A lower bound from overlapping impurity models for hexacene in the Hubbard model

The molecule is C₂₆H₁₆, with the SMILES c1ccc2cc3cc4cc5cc6ccccc6cc5cc4cc3cc2c1. Its 26 carbons, numbered in that order, have one π orbital each, and the 31 bonds are 1–2–…–26, 1–26, 4–25, 6–23, 8–21, 10–19 and 12–17. The Hamiltonian is H = −t Σ hᵢⱼ + U Σ nᵢ↑nᵢ↓, where hᵢⱼ = Σσ (c†ᵢσ cⱼσ + h.c.) hops along a bond. Here t = 1 and U = 2, so energies are in units of t.

We bound E₀, the lowest energy of this finite lattice model with 26 π electrons, by writing H as small impurity models plus free electrons.

Bounds are rounded outwards (lower ones down, upper ones up). Gaps and their percentages come from the printed numbers.

The Hückel levels are ±2.513, ±2.370, ±2.142, ±1.843, ±1.513, ±1.502, ±1.370, ±1.169, ±1.142, ±1, ±0.843, ±0.502 and ±0.169, so 26 free electrons close a shell below a gap of 0.338. The best determinant found, which breaks spin symmetry with |n↑ − n↓| up to 0.40, gives −23.282 and a matrix-product state of bond dimension 320 gives E₀ ≤ −24.878. The difference, 1.596, serves as the correlation energy.

Let P be the spin-summed density matrix of free electrons at a temperature τ. For τ = 0.5, the best of seven tried for single atoms, the chemical potential is 0.00 and the occupations, each rounded from its full value, are 1.99, 1.98, 1.97, 1.95, 1.91 (×2), 1.88, 1.82, 1.81, 1.76, 1.69, 1.46, 1.17, 0.83, 0.54, 0.31, 0.24, 0.19, 0.18, 0.12, 0.09 (×2), 0.05, 0.03, 0.02 and 0.01. In P, atom i is tied to just one other orbital, its bath fᵢ ∝ Σ Pᵢⱼcⱼ over j ≠ i. Since 2n↑n↓ = (n − 1)² + (n − 1), we take from H, for each atom, the two-orbital piece (nᵢ − 1)² − vΣσ(c†ᵢσfᵢσ + h.c.), with fᵢ normalized. What remains has no interaction, and the lowest energies of all the parts add up to a lower bound, although the fᵢ overlap. A piece's lowest energy is 0.5 − √(0.25 + 4v²). Below, fᵢ is row i of 100P, rounded and without its smallest entries, for the first of the equivalent atoms; v is tuned; and the slack is the piece's mean in the symmetry-averaged trial state less its bound.

atoms | fᵢ ∝ | v | energy ≥ | slack
1, 2, 14, 15 | 58c₂₆ + 56c₂ − 15c₄ − 7c₂₄ + 4c₆ | 0.52 | −0.6540 | 0.056
3, 13, 16, 26 | 58c₂ + 51c₄ − 17c₂₆ − 7c₆ − 3c₂₄ | 0.45 | −0.5296 | 0.064
4, 12, 17, 25 | 52c₅ + 51c₃ + 46c₂₅ − 15c₁ − 12c₂₃ − 7c₇ + 3c₂₁ | 0.63 | −0.8556 | 0.057
5, 11, 18, 24 | 52c₄ + 52c₆ − 15c₂₄ − 7c₂ − 7c₈ − 4c₂₂ − 3c₂₆ | 0.38 | −0.4098 | 0.097
6, 10, 19, 23 | 52c₅ + 52c₇ + 45c₂₃ − 12c₂₁ − 12c₂₅ − 7c₃ − 7c₉ + 4c₁ + 3c₁₉ | 0.58 | −0.7632 | 0.058
7, 9, 20, 22 | 52c₆ + 52c₈ − 15c₂₂ − 7c₄ − 7c₁₀ − 4c₂₀ − 4c₂₄ | 0.39 | −0.4265 | 0.104
8, 21 | 52c₇ + 52c₉ + 45c₂₁ − 12c₁₉ − 12c₂₃ − 7c₅ − 7c₁₁ + 3c₁₇ + 3c₂₅ | 0.55 | −0.7084 | 0.062

The 26 pieces add up to at least −15.9716. H's one-body matrix less theirs has eigenvalues e = ±1.352, ±1.146, ±0.914, ±0.653, ±0.485, ±0.398, ±0.341, ±0.186, ±0.144, ±0.063, ±0.006, ±0.003 and ±0.0002, and the remainder is Σ e(n − 1) over those orbitals. With 26 electrons Σ e(n − 1) is at least −11.383, so E₀ ≥ −11.383 − 15.9716 = −27.3546. The 26 pieces' slacks add up to 1.868, which is 75% of the 2.4766 between this and the upper bound. The pieces take so much hopping that the gap at the Fermi level shrinks from 0.338 to almost nothing in the remainder.

With P unrounded, τ sets how far the baths reach. A piece can also be a bond with its baths (orthogonalized to it and each other), any one-body terms and tuned shares of U. Each bound is found and verified in about 0.1 s for atoms and 0.9 s for bonds, and gaps are shares of the correlation energy.

τ | neighbours' share of Σ Pᵢⱼ², i ≠ j | E₀ ≥ from 26 atoms | gap | E₀ ≥ from 31 bonds | gap
0.1 | 86% | −28.468 | 225% | −26.654 | 111%
0.2 | 88% | −27.908 | 190% | −26.399 | 95%
0.3 | 91% | −27.520 | 166% | −26.217 | 84%
0.5 | 95% | −27.264 | 149% | −26.000 | 70%
0.7 | 97% | −27.390 | 157% | −25.965 | 68%
1 | 99% | −27.750 | 180% | −26.063 | 74%
2 | 99.9% | −28.366 | 219% | −26.331 | 91%

At τ = 0.7, the 46 connected triples with their baths (up to six orbitals, 35 s) give E₀ ≥ −25.524, a gap of 40%. Without baths, the bounds and gaps are −36.156 (707%) for atoms, −33.358 (531%) for bonds, −29.810 (309%) for triples and −27.400 (158%) for connected sets of four. At best, −25.524 ≤ E₀ ≤ −24.878. At other U, the best of those temperatures give:

U | best determinant | E₀ ≤ | τ | E₀ ≥ from atoms | gap | τ | E₀ ≥ from bonds | gap
0.5 | −32.905 | −33.012 | 0.2 | −33.445 | 405% | 0.1 | −33.186 | 163%
1 | −29.655 | −30.083 | 0.3 | −31.146 | 248% | 0.1 | −30.583 | 117%
4 | −14.247 | −17.114 | 1 | −21.364 | 148% | 1 | −18.786 | 58%
8 | −7.576 | −9.654 | 2 | −13.937 | 206% | 2 | −11.110 | 70%